Ground-state positivity for five Pauli strings on three qubits

Each site has a spin ½ with Pauli matrices X, Y, Z, and a string is a product of these. Without a trial state, bound ⟨O⟩ from below in every ground state, for
  (a) H = −Z₁ + 4Y₁ + 4X₂Y₃ + Y₂Y₃ − 4X₁Z₂X₃
    O = −X₂Y₃
  (b) H = −Z₁ − Y₁ + X₂Y₃ + Y₂Y₃ + X₁Z₂X₃
    O = −X₂Y₃
  (c) H = −3Z₁ + 4Y₁ − X₂Y₃ − 4Y₂Y₃ − 2X₁Z₂X₃
    O = −Y₁

Lower bounds are rounded down. Percentages come from the rounded numbers as printed.

(a) No operator A can lower a ground state's energy E₀, so ⟨A†[H, A]⟩ = ⟨A†(H − E₀)A⟩ ≥ 0. Write Re for the Hermitian part. A commutator with H has mean 0 in any eigenstate. Take
  A₁ = Y₂Y₃ − iZ₂
    [H, A₁] = 8iZ₂ − 8Y₂Y₃ + 2X₂Y₃
    Re(A₁†[H, A₁]) = −16 − 16X₂Y₃ − 2Y₂Y₃
  i[H, Z₂]/2 = 4Y₂Y₃ − X₂Y₃, whose mean is 0
Let W = 2Re(A₁†[H, A₁]) + (i[H, Z₂]/2), and compare it with O term by term:
operator | coefficient in W | in 33·O
X₂Y₃ | 2·(−16) − 1 = −33 | −33
Y₂Y₃ | 2·(−2) + 4 = 0 | 0
1 | 2·(−16) = −32 | 0
So 33·O = W + 32. As ⟨W⟩ ≥ 0, ⟨O⟩ ≥ 32/33 ≥ 0.9696.

Numerically (uncertified) the least mean is 0.970, of which the bound proves over 99%.

(b) Take
  A₁ = 7Y₂Y₃ − 5iZ₂
    [H, A₁] = 14iZ₂ − 10Y₂Y₃ + 10X₂Y₃
    Re(A₁†[H, A₁]) = −140 − 148X₂Y₃ − 50Y₂Y₃
  i[H, Z₂]/2 = Y₂Y₃ − X₂Y₃, whose mean is 0
Let W = Re(A₁†[H, A₁]) + 44(i[H, Z₂]/2):
operator | in W | in 192·O
X₂Y₃ | −148 + 44·(−1) = −192 | −192
Y₂Y₃ | −50 + 44 = −6 | 0
1 | −140 | 0
So 192·O = W + 140 + 6Y₂Y₃. As ⟨W⟩ ≥ 0 and no string's mean exceeds 1 in size, ⟨O⟩ ≥ (140 − 6)/192 = 67/96 ≥ 0.6979.

Numerically the least mean is 0.707, of which the bound proves 99%.

(c) Take
  A₁ = 2X₁Z₂X₃ + 2iZ₁Z₂X₃ + iY₁Z₂X₃
    [H, A₁] = −12iY₁Z₂X₃ − 22X₁Z₂X₃ − 16iZ₁Z₂X₃ − 8Y₁ + 4Z₁
    Re(A₁†[H, A₁]) = −88 + 46Z₁ − 76Y₁ + 20X₁Z₂X₃
  i[H, X₁]/2 = 3Y₁ + 4Z₁, whose mean is 0
  i[H, Z₁Z₂X₃]/2 = −4X₁Z₂X₃ − 2Y₁, whose mean is 0
Let W = 2Re(A₁†[H, A₁]) − 23(i[H, X₁]/2) + 10(i[H, Z₁Z₂X₃]/2):
operator | in W | in 241·O
Y₁ | 2·(−76) − 23·3 + 10·(−2) = −241 | −241
Z₁ | 2·46 − 23·4 = 0 | 0
X₁Z₂X₃ | 2·20 + 10·(−4) = 0 | 0
1 | 2·(−88) = −176 | 0
So 241·O = W + 176. Thus ⟨O⟩ ≥ 176/241 ≥ 0.7302.

Numerically the least mean is 0.743, of which the bound proves 98%.